Temple and Schur bounds for V₅ as a ring of 5 with second-neighbour bonds

All 5 sites are V⁴⁺ (s = 1/2). H = Σ J Sᵢ·Sⱼ over 10 bonds (model values, cm⁻¹):
J = 150 on 3–4
J = 120 on 1–5, 2–3, 4–5
J = 90 on 1–2
J = 70 on 2–5
J = 60 on 1–3, 1–4, 2–4, 3–5
Bound E(S), the lowest energy of total spin S, and find the ground state's spin.

Bounds are rounded outwards (lower ones down, upper ones up), and the squared elements w and the terms of Schur's sum are rounded up. Errors and differences come from the printed numbers.

With S(…) summing spins, H is H₀ = 60 S₁·S₄ + 120 S(1,4)·S₅ + 120 S₂·S₃ + 60 S(1,4,5)·S(2,3) plus V = 30 S₁·S₂ + 10 S₂·S₅ + 90 S₃·S₄. If S(1,4), S(1,4,5) and S(2,3) have spins a, b and c, H₀ has Kambe's levels ε = −30 a(a+1) + 30 b(b+1) + 30 c(c+1) + 30 S(S+1) − 180. Piece by piece,
  10 S₂·S(1,5) ≥ −10×(1/2)×(1 + 1) = −10
  20 S₁·S₂ ≥ −20×(1/2)×(1/2 + 1) = −15
  90 S₃·S₄ ≥ −90×(1/2)×(1/2 + 1) = −67.5
Pairs in several pieces get their full J: 20 + 10 = 30 on 1–2. So V ≥ −10 − 15 − 67.5 = −92.5.

By Weyl, a sector's nth level is at least its nth ε − 92.5; ρ is this bound for n = 2. Its first Kambe state has ⟨H⟩ = η ≥ E, where each bond of V adds J × projection factors × the dot product of the groups it joins. V's squared elements w to other states follow from 6j symbols, and only nonzero ones are listed. Temple gives E ≥ η − Σw/(ρ − η) if η < ρ. The Schur complement gives E ≥ L if L < ρ and Σ w/(ε − 92.5 − L) ≤ η − L.

S = 1/2, 5 multiplets: (a, b, c) = (1, 1/2, 0) at ε = −195, (0, 1/2, 0) at −135, (1, 1/2, 1) at −135, (0, 1/2, 1) at −75, …
  η = −195 + 0 + 0 + 0 = −195, and ρ = −227.5.
  To (1, 1/2, 1) at −135: w = (2×30 − 10 − 2×90)²×1/48 < 352.1
  To (0, 1/2, 1) at −75: w = (30 + 90)²×1/16 = 900
  To (1, 3/2, 1) at −45: w = (30 − 2×10 − 90)²×1/24 < 266.7
  Temple fails, as η ≥ ρ.
  Schur: L = −239.5 works, as 352.1/12 + 900/72 + 266.7/102 ≤ 29.35 + 12.5 + 2.62 = 44.47 ≤ 44.5.

S = 3/2, 4 multiplets: (a, b, c) = (1, 1/2, 1) at ε = −45, (1, 3/2, 0) at −15, (0, 1/2, 1) at 15, (1, 3/2, 1) at 45.
  η = −45 + 30×(2/3)×(1/2)×(1/2) + 10×(1/2)×(−1/3)×(1/2) + 90×(1/2)×(2/3)×(1/2) = −155/6, between −25.84 and −25.83, and ρ = −107.5.
  To (1, 3/2, 0) at −15: w = (30 − 2×10 − 90)²×1/48 < 133.4
  To (0, 1/2, 1) at 15: w = (30 − 90)²×1/48 = 75
  To (1, 3/2, 1) at 45: w = (30 − 2×10 + 90)²×5/144 < 347.3
  Temple fails, as η ≥ ρ.
  Schur: L = −109.3 works, as 133.4/1.8 + 75/31.8 + 347.3/61.8 ≤ 74.12 + 2.36 + 5.62 = 82.1 ≤ 83.46.

Diagonalization certifies −217.354 ≤ E(1/2) ≤ −217.353. Errors from that upper end, relative to η − E ≈ −195 + 217.353 = 22.353, with Schur and Ritz keeping the lowest Kambe states exactly:
  Weyl: ≥ −287.5 (314%)
  1 state: ≥ −239.5 (99.1%), ≤ −195 (100%)
  3 states: ≥ −227.7 (46%), ≤ −209.5 (35%)
  4 states: ≥ −217.370 (0.076%), ≤ −217.338 (0.067%)

For other spins Weyl gives E(5/2) ≥ 102.5 from (1, 3/2, 1). So S = 1/2 is lowest, by between −109.3 + 217.353 = 108.053 and −25.83 + 217.354 = 191.524 cm⁻¹.